Contact forces on a line: energy bounds for AAAABC with masses 4 : 1 : 3

Particles on a continuous line, at zero total momentum, have H = Σpᵢ²/2mᵢ − Σgᵢⱼ δ(xᵢ − xⱼ), with ħ = 1, masses m_A = 4, m_B = 1 and m_C = 3, and couplings g_AA = 0, g_AB = 1, g_AC = 0 and g_BC = 1. Like particles are bosons. Bound the bottom E of the spectrum of AAAABC, and test its stability.

Bounds given as decimals are rounded outwards (lower ones down, upper ones up), and decimal values of ε down. Percentages come from the printed numbers.

Pairs. If the kinetic energy is shared out as Σaᵢⱼpᵢⱼ², with pᵢⱼ conjugate to xᵢ − xⱼ, each attractive pair contributes at least −g²/4a. With μ the reduced mass, the naive a = 1/(10μ) drops the pairs' overall motion, and Hall and Post's a = (mᵢ + mⱼ)/(2μΣm) does not. Their optimized version also mixes spectators' momenta into each pᵢⱼ (particles are numbered alphabetically). Percentages are gaps to the best upper bound, relative to its size.
The attractive pairs AB and BC get a = (1/8, 2/15) and E ≥ 4 × (−2) − 15/8 = −79/8 (257%), or a = (5/32, 2/15) and E ≥ 4 × (−8/5) − 15/8 = −331/40 (199%). With p₁₅ = (p₁ − p₅)/2 − (1/13)(p₂ + p₃ + p₄ + p₆) and p₅₆ = (p₅ − p₆)/2 + (2/15)(p₁ + p₂ + p₃ + p₄), the shares can be a = (0.37125, 0.39481), rounded down, and E ≥ −3.327 (20%).

Orderings. Cut space into the orderings of the particles, and split each contact's g into shares y and y′ for the two orderings that meet there. In one ordering, give the particles numbers u that step up by y from left to right. Completing the squares |∂ᵢΨ + 2mᵢuᵢΨ|², with Σmu shifted to 0, absorbs those shares and leaves the energy ε = −2[Σmu² − (Σmu)²/Σm], so E ≥ min ε. One choice is y = g/2. Another is Barta's, 2mᵢuᵢ = −∂ᵢ ln ψ for ψ = exp(−Σκᵢⱼ|xᵢ − xⱼ|) with κ = μg, and then ε is ψ's local energy. Mirror images are counted together.
Here κ = 0 (AA), 4/5 (AB), 0 (AC) and 3/4 (BC).
ordering | ε for y = g/2 | 2mu from ψ | its ε
AAAABC | −211/40 | −4/5, −4/5, −4/5, −4/5, 49/20, 3/4 | −3.415
AAAACB | −19/40 | −4/5, −4/5, −4/5, −4/5, −3/4, 79/20 | −8.215
AAABAC | −71/8 | −4/5, −4/5, −4/5, 17/20, 4/5, 3/4 | −31/40
AAABCA | −71/8 | −4/5, −4/5, −4/5, 17/20, 3/4, 4/5 | −31/40
AAACAB | −19/40 | −4/5, −4/5, −4/5, −3/4, −4/5, 79/20 | −8.215
AAACBA | −259/40 | −4/5, −4/5, −4/5, −3/4, 47/20, 4/5 | −127/40
AABAAC | −371/40 | −4/5, −4/5, −3/4, 4/5, 4/5, 3/4 | −0.695
AABACA | −371/40 | −4/5, −4/5, −3/4, 4/5, 3/4, 4/5 | −0.695
AABCAA | −371/40 | −4/5, −4/5, −3/4, 3/4, 4/5, 4/5 | −0.695
AACAAB | −19/40 | −4/5, −4/5, −3/4, −4/5, −4/5, 79/20 | −8.215
AACABA | −259/40 | −4/5, −4/5, −3/4, −4/5, 47/20, 4/5 | −127/40
ABAAAC | −259/40 | −4/5, −47/20, 4/5, 4/5, 4/5, 3/4 | −127/40
ABAACA | −259/40 | −4/5, −47/20, 4/5, 4/5, 3/4, 4/5 | −127/40
ACAAAB | −19/40 | −4/5, −3/4, −4/5, −4/5, −4/5, 79/20 | −8.215
BAAAAC | −19/40 | −79/20, 4/5, 4/5, 4/5, 4/5, 3/4 | −8.215
Halving is limited by AABAAC, where u = (0, 0, 1/2, 1, 1, 1) and E ≥ −2[45/4 − (23/2)²/20] = −371/40 (235%). Barta's choice is limited by AAAACB, and gives E ≥ −8.215 (197%).

Best shares. Maximizing min ε, with y + y′ ≥ g at each contact, is a convex problem, whose solution is rounded here. The last column compares its multipliers with the orderings' probabilities in the best one-term trial state, each rounded so that they add up to 1.
ordering | y | ε | probability
AAAABC | 0, 0, 0, 0.96, −0.34 | −3.355 | 0.072 / 0.079
AAAACB | 0, 0, 0, −0.03, 1.34 | −3.289 | 0.082 / 0.045
AAABAC | 0, 0, 0.53, 0.04, 0.04 | −3.241 | 0.064 / 0.092
AAABCA | 0, 0, 0.54, 0.07, −0.04 | −3.253 | 0.054 / 0.077
AAACAB | 0, 0, −0.02, 0.03, 1.3 | −3.269 | 0.076 / 0.044
AAACBA | 0, 0, −0.05, 0.93, −0.3 | −3.325 | 0.056 / 0.065
AABAAC | 0, 0.11, 0.47, 0, 0.04 | −3.344 | 0.063 / 0.092
AABACA | 0, 0.11, 0.46, 0.05, −0.04 | −3.305 | 0.054 / 0.077
AABCAA | 0, 0.12, 0.5, −0.05, 0 | −3.257 | 0.051 / 0.075
AACAAB | 0, −0.02, 0.02, 0, 1.31 | −3.279 | 0.075 / 0.044
AACABA | 0, −0.04, 0.05, 0.88, −0.31 | −3.307 | 0.056 / 0.065
ABAAAC | −0.31, 0.89, 0, 0, 0.03 | −3.308 | 0.068 / 0.079
ABAACA | −0.31, 0.89, 0, 0.04, −0.03 | −3.356 | 0.058 / 0.067
ACAAAB | −0.01, 0.02, 0, 0, 1.31 | −3.289 | 0.079 / 0.045
BAAAAC | 1.31, 0, 0, 0, 0.01 | −3.269 | 0.092 / 0.054
So E ≥ −3.356, and with six decimals in y, E ≥ −3.295 (19%, 0.1 s).

Upper bounds. The state exp(−Σ c × gap between neighbours) is continuous if each rate c depends only on the two groups that the gap separates, and an ordering then has weight Π1/c, as does its mirror image.
Barta's ψ has c = 4/5 (A|AAABC), 79/20 (B|AAAAC), 3/4 (C|AAAAB), 8/5 (AA|AABC), 63/20 (AB|AAAC), 31/20 (AC|AAAB), 16/5 (BC|AAAA), 12/5 (AAA|ABC) and 47/20 (AAB|AAC), and the weighted mean of its unrounded ε gives E ≤ −79/40. Rates (1.9, 2.8, 1.6, 3.1, 3.6, 3, 3.5, 3.7, 3.7) give −2.686, and a sum of six such terms gives −2.766 (11 s).

Result. The same method bounds the fragments, whose energies are the break-up thresholds. For the whole cluster, −3.295 ≤ E ≤ −2.766. The thresholds obey E(AAAAB) ≥ −2.523, E(AAABC) ≥ −2.438, E(AAAB) + E(AC) ≥ −1.719 and E(AABC) + E(AA) ≥ −1.649, and the rest are no lower than the last, so AAAABC is stable by at least 0.24.